Replacing the long-range repulsion in an acyclic C₁₁H₁₃ radical by a short-range lower bound

The molecule is C₁₁H₁₃, with the SMILES [CH2]C(C=C)=CC(=C)C=CC=C. Its 11 carbons, numbered in that order, have one π orbital each, and the 10 bonds are 1–2–3–4, 5–6–7, 8–9–10–11, 2–5 and 6–8. The Hamiltonian is H = −t Σ hᵢⱼ + U Σ nᵢ↑nᵢ↓ + Σ Vᵢⱼ(nᵢ − 1)(nⱼ − 1), where hᵢⱼ = Σσ (c†ᵢσ cⱼσ + h.c.) hops along a bond. Here t = 2.4 eV and U = 11.13 eV. The geometry is idealized as flat, with bonds of 1.4 Å and 120° angles; 5–2–3–4, 3–2–5–6, 2–5–6–8, 5–6–8–9, 6–8–9–10 and 8–9–10–11 are trans. The last sum has each pair of atoms once. At r Å apart, Vᵢⱼ is the Mataga–Nishimoto form U/(1 + Ur/14.4) rounded to 0.01 eV, which at the shortest distances gives 5.35 eV at 1.40 Å, 3.87 eV at 2.425 Å and 3.52 eV at 2.80 Å.

E₀ is the lowest energy of this finite Pariser–Parr–Pople model with 11 π electrons. How much of the repulsion can a short-range model keep, while staying below it as an operator?

Bounds are rounded outwards (lower ones down, upper ones up), and the uniform repulsion W is rounded down. Errors come from the printed numbers.

Up to one-body terms the repulsion is ½Σᵢⱼ Vᵢⱼnᵢnⱼ, with Vᵢᵢ = U. Some of its rows are:
atom 1: 11.13, 5.35, 3.87, 3.52, 3.87, 3.52, 3.87, 2.62, 2.27, 1.87, 1.65
atom 2: 5.35, 11.13, 5.35, 3.87, 5.35, 3.87, 3.52, 2.88, 2.34, 1.95, 1.68
atom 3: 3.87, 5.35, 11.13, 5.35, 3.87, 2.88, 2.62, 2.34, 1.95, 1.68, 1.47
atom 4: 3.52, 3.87, 5.35, 11.13, 2.88, 2.34, 2.27, 1.95, 1.68, 1.47, 1.31
atom 5: 3.87, 5.35, 3.87, 2.88, 11.13, 5.35, 3.87, 3.87, 2.88, 2.34, 1.95
atom 6: 3.52, 3.87, 2.88, 2.34, 5.35, 11.13, 5.35, 5.35, 3.87, 2.88, 2.34

Put xᵢ = nᵢ − 1, so that Σxᵢ = 0; all eigenvalues below are on such neutral vectors. If V − W is positive semidefinite on them, dropping ½x·(V − W)x can only lower the energy. This is Onsager's argument, and it leaves the repulsion W and a one-body potential. The simpler model's ground state, tried in the full H, also gives an upper bound. A uniform on-site W can be as large as V's least eigenvalue, 4.678 eV, whose charge pattern is (0.18, −0.51, 0.25, −0.13, 0.43, −0.53, 0.20, 0.27, −0.17, 0.06, −0.04). With W = 4.67 eV, the dropped term's mean in H's numerical ground state is spread over V's eigenvectors as follows.

eigenvalue v | ⟨x²⟩ along it | ½(v − 4.67)⟨x²⟩
4.678 | 0.5241 | 0.002
4.837 | 0.5031 | 0.042
5.153 | 0.4608 | 0.111
5.672 | 0.4207 | 0.211
6.021 | 0.3953 | 0.267
7.162 | 0.1796 | 0.224
7.686 | 0.2465 | 0.372
8.395 | 0.1313 | 0.245
11.862 | 0.0750 | 0.270
17.420 | 0.0262 | 0.167

A small semidefinite program then chooses, for each of three ranges, a W that is positive semidefinite on neutral vectors and makes that mean nearly least, and V − W ⪰ 0 is checked exactly after rounding. The table has each entry where some W isn't 0.

atom or pair | V | W on-site | W up to one bond | W up to two bonds
1 | 11.13 | 5.80 | 6.42 | 6.19
2 | 11.13 | 3.75 | 5.84 | 7.13
3 | 11.13 | 4.88 | 6.79 | 7.35
4 | 11.13 | 5.78 | 7.44 | 7.99
5 | 11.13 | 5.81 | 5.62 | 7.26
6 | 11.13 | 3.74 | 6.39 | 6.67
7 | 11.13 | 5.74 | 6.53 | 6.46
8 | 11.13 | 5.35 | 5.72 | 6.21
9 | 11.13 | 4.66 | 5.36 | 7.36
10 | 11.13 | 4.30 | 6.93 | 8.78
11 | 11.13 | 6.66 | 7.78 | 9.59
1–2 | 5.35 | 0 | 0.77 | 1.07
2–3 | 5.35 | 0 | 0.81 | 1.74
2–5 | 5.35 | 0 | 0.62 | 1.54
3–4 | 5.35 | 0 | 1.58 | 2.00
5–6 | 5.35 | 0 | 0.83 | 1.45
6–7 | 5.35 | 0 | 1.05 | 1.11
6–8 | 5.35 | 0 | 0.90 | 1.02
8–9 | 5.35 | 0 | 0.33 | 1.11
9–10 | 5.35 | 0 | 0.63 | 2.42
10–11 | 5.35 | 0 | 1.80 | 3.50
1–3 | 3.87 | 0 | 0 | 0.04
1–5 | 3.87 | 0 | 0 | −0.14
2–4 | 3.87 | 0 | 0 | 0.69
2–6 | 3.87 | 0 | 0 | 0.35
3–5 | 3.87 | 0 | 0 | 0.52
5–7 | 3.87 | 0 | 0 | 0.06
5–8 | 3.87 | 0 | 0 | 0.42
6–9 | 3.87 | 0 | 0 | 0.21
7–8 | 3.87 | 0 | 0 | −0.17
8–10 | 3.87 | 0 | 0 | 0.46
9–11 | 3.87 | 0 | 0 | 1.42

Each interacting model's energy is certified by Barta's inequality in Lieb's cone of spin-reflection-positive states, in about 1.1 s. The best determinant found gives −16.118 eV, which is 2.191 eV above the last row's upper bound. Errors are measured from that bound, as shares of this correlation energy.

W | largest eigenvalue of V − W | dropped term's mean in H's state | Σ⟨nᵢ↑nᵢ↓⟩ in the simpler model | E₀ ≥ | E₀ ≤ | lower bound's error
none (Hartree) | 17.42 | 8.828 | 2.67 | −30.711 | −14.374 | 566%
uniform on-site | 12.75 | 1.911 | 1.74 | −20.472 | −18.005 | 99%
on-site | 12.39 | 1.419 | 1.65 | −19.894 | −18.110 | 72%
up to one bond | 9.30 | 0.726 | 1.57 | −19.084 | −18.254 | 35%
up to two bonds | 6.14 | 0.324 | 1.52 | −18.646 | −18.296 | 15%
all of V | 0.00 | 0.000 | 1.48 | −18.310 | −18.309 | –

Cutting V off in the fluctuations x, while keeping the one-body potential, isn't safe. Taking U alone or U and the bonds' Vᵢⱼ as W leaves least eigenvalues of −6.45 and −8.41 eV in V − W, and gives energies of about −12.488 and −18.298 eV, both above E₀.